Inner projections for two particles in a two-dimensional trap, with van der Waals repulsion

Two particles in ℝ² have H = ½(p₁² + p₂² + r₁² + r₂²) + V in oscillator units, with V = 100/r⁶ at distance r. E is the lowest level with relative angular momentum 1 (as for polarized fermions) and an unexcited centre of mass.

Bounds are rounded outwards (lower ones down, upper ones up). Gaps come from the printed numbers.

Write the state as f(r) times the free r exp(−r²/4). On f, H = 3 + K + V, and means ⟨…⟩ have the weight r³ exp(−r²/2). Here Krᵏ = k rᵏ − k(k + 2) rᵏ⁻², so Kr = −3/r + r and Kr² = −8 + 2r². Its levels are 0, 2, 4, … ⟨Krᵏ⟩ = 0 and ⟨r⟩ = μ = (3/2)√(π/2) ≈ 1.879971 give ⟨r⁻¹⟩ = (1/3)μ, ⟨r²⟩ = 4, ⟨r³⟩ = 5μ, ⟨r⁴⟩ = 24, ⟨r⁵⟩ = 35μ, ⟨r⁶⟩ = 192, ⟨r⁷⟩ = 315μ, ⟨r⁸⟩ = 1920, ⟨r⁹⟩ = 3465μ and ⟨r¹⁰⟩ = 23040.

Schwarz's inequality gives V ≥ |g⟩⟨g|/⟨g²/V⟩ for any g. Choosing g = (K − ε)f makes this weaker repulsion solvable: it lifts as many of K's levels above ε as the quadratic form G = ⟨fg⟩ + ⟨g²/V⟩ has negative directions. Try f = 1, with Kf = 0 and 1/V = r⁶/100:
⟨r⁶f²⟩ = ⟨r⁶⟩ = 192.
So G = (48/25)ε² − ε, negative from 0 to 0.521. Hence E − 3 ≥ 0.520.

At ε = 1.36, one level must be lifted:
f = 1 − 0.8r − 0.18r²
g = 2.4/r + 0.08 + 0.288r − 0.1152r²
⟨fg⟩ ≈ ⟨2.4/r − 1.84 − 0.208r − 0.36r² + 0.04032r³ + 0.020736r⁴⟩ ≈ −1.290
⟨g²/V⟩ ≈ ⟨0.0576r⁴ + 0.00384r⁵ + 0.013888r⁶ − 0.0050688r⁷ + 0.00064512r⁸ − 0.00066355r⁹ + 0.00013271r¹⁰⟩ ≈ 1.274.
G ≈ −0.016 < 0, so E − 3 ≥ 1.36. Bazley's projection on 1, 2, 4, 8 and 16 of K's eigenfunctions gives 0.520, 1.253, 1.452, 1.474 and 1.5009.

Building f from the first n of 1, r, r², …, with Rayleigh–Ritz in r², r³, r⁴, …, encloses E − 3. Gaps are relative to V's shift of this level, about 1.50.
n | lower | upper | gap | time
2 | 1.23 | 1.62 | 26% | 8 ms
3 | 1.36 | 1.56 | 13% | 10 ms
4 | 1.461 | 1.548 | 5.8% | 20 ms
6 | 1.489 | 1.509 | 1.3% | 20 ms
8 | 1.4982 | 1.5063 | 0.54% | 40 ms
12 | 1.5013 | 1.5027 | 0.093% | 60 ms
16 | 1.50187 | 1.50212 | 0.017% | 0.11 s
24 | 1.5020023 | 1.5020090 | 0.00045% | 0.23 s
So 4.5020023 ≤ E ≤ 4.5020090.